A spin glass with unequal bonds on the square lattice, repeating every 16 sites

The infinite square lattice consists of the integer points (x, y), with metric R² = x² + y². Spins σ = ±1 have H = −Σ J σσ′, with bonds on the pairs at R² = 1. The couplings have periods (4,0) and (0,4). Counting x from 0 along each row, the rows y = 0 to 3 of a cell are abcd, efgh, ijkl, mnop. Two letters name a bond, which may cross into the next cell. Unless listed, J = 1.

Sample 1: J = −1 on ae, bc, cd, ef, eh, no; J = −2 on mn; J = 2 on fj, jk, mp, op; J = −3 on co, lp; J = 3 on ei, gh, il, jn.
Sample 2: J = −1 on bc, bf, cg, fg, fj, hl, ij, im, lp, op; J = 2 on ei, il, kl, mn; J = −3 on eh, mp; J = 3 on ab, ad, bn, gk, jk.
Sample 3: J = −1 on am, im, kl, lp, mp; J = −2 on jn, op; J = 2 on ab, ae, bc, eh, ei, fj, hl; J = −3 on co, jk; J = 3 on bn, cg, gh, ij, ko, mn, no.
Sample 4: J = −1 on fg, gh, lp; J = −2 on fj, im; J = 2 on ab, am, cd, co, ij, jk, no, op; J = 3 on bc, bf, dh, ei, gk, mp.

Bound each sample's ground-state energy per cell, E₀, over all configurations of the infinite lattice.

Per cell, E = −S + 2W, where S is the sum of the strengths |J|, and W is that sum over the broken (positive) terms. A loop with a negative product of J is frustrated: it must break a bond. If such loops are weighted so that those through each term add to at most its strength, their total weight is at most W. Those tried here repeat no letter, and loops must close in the infinite lattice.

Sample 1 has S = 49. Its shortest candidates have 4 terms (abnm, bcgf, bcon, cdhg, efji, ehli, ijnm, ilpm, jkon, klpo), and the best weights give W ≥ 6. Breaking bn, cg, ef, eh, im, ko in every cell would pay for these, but gives abfjie no break. Allowing up to 6 terms (26 candidates) gives 7.
The certificate puts weight 1 on abnm, bcgf, efji, ilpm, jkon, adhlie, ehgkli. So E₀ ≥ −49 + 2·7 = −35.
Setting σ = +1 only on a, d, m, o, p breaks ab, bc, dh, ef, eh, im, ko, so W = 7 and E₀ = −35. The shortest loops proved 86% of W. A ground state can break terms with spare strength only at zero density, and here these are cd, co, dp, fj, gh, jk, jn, lp, mn, mp, op.

Sample 2 has S = 50. Its shortest candidates have 4 terms (abfe, adhe, adpm, bcon, cdhg, cdpo, ghlk, ilpm), and the best weights give W ≥ 5. Breaking ae, am, co, gh, im in every cell would pay for these, but gives abnmpd no break. Allowing up to 6 terms (24 candidates) gives 6.
The certificate puts weight 1 on adhe, adpm, bcon, ghlk, ijnmpl, ilkopm. So E₀ ≥ −50 + 2·6 = −38.
Setting σ = +1 only on c, d, e, f, h, i, o, and reversing all spins with each step of (4,0), breaks ae, dp, gh, ko, lp, no, so W = 6 and E₀ = −38. The shortest loops proved 83% of W. Strength is spare on ab, ad, bf, bn, cd, cg, ef, eh, ei, fg, fj, gk, jk, mn.

Sample 3 has S = 59. Its shortest candidates have 4 terms (abnm, bcon, fgkj, ghlk, ilpm, klpo), and the best weights give W ≥ 5.
The certificate puts weight 2 on bcon; 1 on abnm, fgkj, ilpm. So E₀ ≥ −59 + 2·5 = −49.
Setting σ = +1 only on k, m, n, o breaks bn, gk, lp, so W = 5 and E₀ = −49. Strength is spare on ab, ad, ae, bf, cd, cg, co, dh, dp, ef, eh, ei, fj, gh, hl, ij, jk, jn, kl, ko, mn, no, op.

Sample 4 has S = 54. Its shortest candidates have 4 terms (bcgf, cdhg, efji, ghlk, ijnm, klpo), and the best weights give W ≥ 4.
The certificate puts weight 1 on cdhg, efji, ijnm, klpo. So E₀ ≥ −54 + 2·4 = −46.
Setting σ = +1 only on g, j, k, m, n, o, p, and reversing all spins with each step of (0,4), breaks cg, ij, kl, so W = 4 and E₀ = −46. Strength is spare on ab, ad, ae, am, bc, bf, bn, cd, co, dh, dp, eh, ei, fg, fj, gk, hl, il, im, jk, mp, no, op.

All this took 0.2 s, with the cell's loops already listed.